A two-electron GaSb quantum dot in a magnetic field

Two electrons move in a continuous plane with ħω₀ = 1 meV of parabolic confinement and a perpendicular field of 0.6 T. GaSb is modelled by one band with m* = 0.041, dielectric constant 15.7 and |g*| = 9, taking 1 hartree = 27211.4 meV and μ_B = 0.057884 meV/T as exact. Is the ground state a singlet or a triplet?

Bounds on ε, on energies and on the fields at which levels change order are rounded outwards (lower ones down, upper ones up). Percentages come from the printed bounds.

In meV, ½ħω_c = 0.057884 × 0.6/0.041 = 0.84708, ħω = √(1² + 0.84708²) = 1.3106, and the effective hartree is 27211.4 × 0.041/15.7² = 4.5262. So the relative motion is p² + r²/4 + λ/r with λ = √(4.5262/1.3106) = 1.8584. If λ/r raises its lowest level of angular momentum m by ε, the energy is 1.3106(2 + m + ε) − 0.84708m, less 9 × 0.057884 × 0.6 = 0.3126 for the triplets of odd m. Only m ≥ 0 can win.

In the free state, Bazley gives ε ≥ min(λ/⟨r⟩, 2), and first order ε ≤ λ⟨r⟩/(2m + 1). The tangent 1/r ≥ 3/2a − r²/2a³ leaves an oscillator.
m | ⟨r⟩ | Bazley | a | tangent | first order
0 | √(π/2) | 1.482 | 1.8 | 1.5487 + 1(√0.3627 − 1), so 1.150 | 2.330
1 | (3/2)√(π/2) | 0.988 | 2.2 | 1.2671 + 2(√0.6509 − 1), so 0.880 | 1.165
2 | (15/8)√(π/2) | 0.790 | 2.6 | 1.0722 + 3(√0.7885 − 1), so 0.736 | 0.874

Now let f be that state times n powers of r. Rayleigh–Ritz gives upper bounds, and the inner projection λ/r ≥ λ|g⟩⟨g|r|g⟩⁻¹⟨g|, on the functions g = (free Hamiltonian − energy)f, gives lower ones.
m | at λ = 0 | simple bounds | n = 8
0 | 2.621 | [4.563, 5.675] | [4.75465, 4.75466]
1 | 2.772 | [4.066, 4.299] | [4.17064, 4.17065]
2 | 3.548 | [4.583, 4.694] | [4.64593, 4.64594]
The tangent at a = 2.9 puts m = 3 above 4.542 even with the Zeeman term, and rises by about 0.36 for each further m. So the ground state is the m = 1 triplet, with the m = 2 singlet 0.47528 to 0.47530 meV higher. The simple bounds already decide among the listed m.

The first five m have these energies at other fields, where a higher m may lie lower.
B (T) | ħω | λ | m = 0 | m = 1 | m = 2 | m = 3 | m = 4
0 | √(1 + 0²) = 1.000 | 2.127 | [3.801, 3.802] | [4.208, 4.209] | [4.953, 4.954] | [5.809, 5.810] | [6.714, 6.715]
0.15 | √(1 + 0.2118²) = 1.022 | 2.104 | [3.871, 3.872] | [3.999, 4.000] | [4.629, 4.630] | [5.216, 5.217] | [6.008, 6.009]
0.3 | √(1 + 0.4235²) = 1.086 | 2.042 | [4.069, 4.070] | [3.941, 3.942] | [4.492, 4.493] | [4.847, 4.848] | [5.567, 5.568]
0.9 | √(1 + 1.271²) = 1.617 | 1.673 | [5.663, 5.664] | [4.677, 4.678] | [5.150, 5.151] | [4.839, 4.840] | [5.531, 5.532]
1.2 | √(1 + 1.694²) = 1.967 | 1.517 | [6.675, 6.676] | [5.321, 5.322] | [5.835, 5.836] | [5.273, 5.274] | [6.035, 6.036]
1.8 | √(1 + 2.541²) = 2.731 | 1.287 | [8.808, 8.809] | [6.783, 6.784] | [7.445, 7.446] | [6.445, 6.446] | [7.410, 7.411]

These selected pairs of levels provably change order:
m | n | between (T) | width/upper end | time
0 and 1 | 2 | 0.213 and 0.230 | 7.4% | 0.29 s
0 and 1 | 3 | 0.22348 and 0.22355 | 0.031% | 0.26 s
0 and 1 | 4 | 0.22350 and 0.22351 | 0.0045% | 0.26 s
1 and 3 | 8 | 1.12318 and 1.12319 | 0.00089% | 0.25 s